Sum-rule bounds on the π polarizability of 1,3,2-diazaborole

1,3,2-Diazaborole, C₂H₅BN₂, is the planar ring NH–BH–NH–CH–CH, numbered 1 to 5 in that order. The ring atoms lie on a circle in the yz plane, with z pointing from its centre to B2 and numbers increasing from +z towards +y, and outside bonds are radial. Its bonds, and their symmetric copies, are N1–B2 = 1.43, N3–C4 = 1.39, C4–C5 = 1.37, N–H = 1.01, B–H = 1.19 and C–H = 1.09 Å. Ĥ is the Coulomb Hamiltonian of 6 π electrons (30 more are frozen) in 5 orbitals: π₁² π₂² π₃² of Hartree–Fock (RHF) in cc-pVDZ, and the 2 virtual π combinations closest to the STO-3G space. Its rounded integrals define a finite-basis problem, not the continuum one. Energies are in Eh, with totals counted from E(RHF) = −212.302 Eh. The Fock levels are π₁ −0.546 (27% each on N1 and N3), π₂ −0.410 (44% each on N1 and N3), π₃ −0.278 (32% each on C4 and C5), π₄ 0.328 (44% each on C4 and C5) and π₅ 0.345 (74% on B2). Percentages are uncertified weights of orbitals on atoms and, below, of vectors in excitations i → a of the RHF determinant (only the largest are listed).

ψ is the lowest of 28 ¹A₁ states (in C₂v). An excited state n, at ω above it, has strength s = |⟨n|Y|ψ⟩|², where Y sums the electrons' coordinates. Bound α_yy = 2Σs/ω, and likewise α_zz, in atomic units, from the sums m_k = Σsωᵏ, which are expectation values in ψ, and a sharp floor under ω. Bounds are rounded outwards. Widths are taken from the printed bounds; other table entries, intermediate steps and diagnostics use unrounded values.

Y takes ψ into 22 excited ¹B₂ states, as 60% π₃ → π₄ and 34% π₂ → π₅. The lowest (64% π₃ → π₄) has ω ≥ Δ = 0.384. Both ψ and Δ come from an untimed diagonalization, and are then verified. The sums are m₀ = 3.37013, m₁ = 1.61895, m₂ = 0.791864 and m₃ = 0.397986. Putting every ω at Δ gives Unsöld's α_yy ≤ 2m₀/Δ = 6.7403/0.384 ≈ 17.6. The mean is a₁ = m₁/m₀ = 0.48038, so by convexity α_yy ≥ 6.7403/0.48038 ≈ 14.03. With the variance b₁² = m₂/m₀ − a₁² ≈ 0.00420, the worst case is a 2×2 matrix with elements a₁, b₁ and a* that has one level at Δ. That needs a* = 0.384 + 0.00420/(0.48038 − 0.384) ≈ 0.4276, so α_yy ≤ 6.7403/(0.48038 − 0.00420/0.4276) ≈ 14.33. From m₃ the true element is a₂ ≈ 0.7625, and 6.7403/(0.48038 − 0.00420/0.7625) ≈ 14.193 is a lower bound again. In general the sums through m_2k fix k Lanczos steps, and α_yy = 2m₀/(a₁ − b₁²/(a₂ − b₂²/…)). As the derivatives of 1/ω alternate in sign, this is too low when cut off after a_k (Gauss), and too high when closed by the a* that puts a pole at Δ (Radau):
k | a_k | b_k | a* | α_yy ≥ | ≤ | width/middle
1 | 0.4804 | 0.06480 | 0.4276 | 14.03 | 14.33 | 2.1%
2 | 0.7625 | 0.3026 | 0.6575 | 14.193 | 14.231 | 0.27%
3 | 0.9206 | 0.3432 | 0.8317 | 14.2185 | 14.2239 | 0.038%
4 | 1.092 | 0.3253 | 0.7903 | 14.2224 | 14.2231 | 0.0049%

The 4 steps take 0.2 ms. At k = 2, Gauss puts the rounded strengths 3.216 at 0.466 and 0.154 at 0.777, and Radau 0.569 at 0.384, 2.773 at 0.495 and 0.028 at 1.022. The uncertified spectrum's main lines are 0.388 at 0.385 (64% π₃ → π₄), 2.70 at 0.478 (63% π₂ → π₅) and 0.160 at 0.582 (69% π₁ → π₄). Radau's pole at Δ gives 21% of its bound, and the real level 14% of α_yy. The upper side has 21% of the unrounded slack. The oscillator strengths sum to 2m₁ = 3.24, against 6 active electrons.

Z takes ψ into 27 excited ¹A₁ states, as 47% π₃ → π₅, 44% π₂ → π₄ and 4.0% π₁ → π₅. The lowest (79% π₃ → π₅) has ω ≥ Δ = 0.375. Here m₀ = 2.328, so α_zz ≤ 4.656/0.375 ≈ 12.5, and then:
k | a_k | b_k | a* | α_zz ≥ | ≤ | width/middle
1 | 0.4628 | 0.07005 | 0.4309 | 10.06 | 10.32 | 2.6%
2 | 0.8928 | 0.4267 | 0.7692 | 10.181 | 10.226 | 0.44%
3 | 0.9037 | 0.3016 | 1.051 | 10.2168 | 10.2219 | 0.050%

By each table's last row, the difference α_yy − α_zz lies in [4.0005, 4.0063], and its sign is settled at k = 1. At a frequency ν < 0.384, 2/ω becomes 1/(ω − ν) + 1/(ω + ν). At k = 4, the ν² coefficient of α_yy lies in [65.458, 65.530], and α_yy(ν) in:
ν | k = 1 | k = 2 | k = 4
0.12 | [14.96, 15.41] | [15.182, 15.254] | [15.2350, 15.2373]
0.23 | [18.2, 19.5] | [18.67, 18.99] | [18.879, 18.904]
0.35 | [29.9, 48.3] | [32.1, 40.1] | [35.1, 37.7]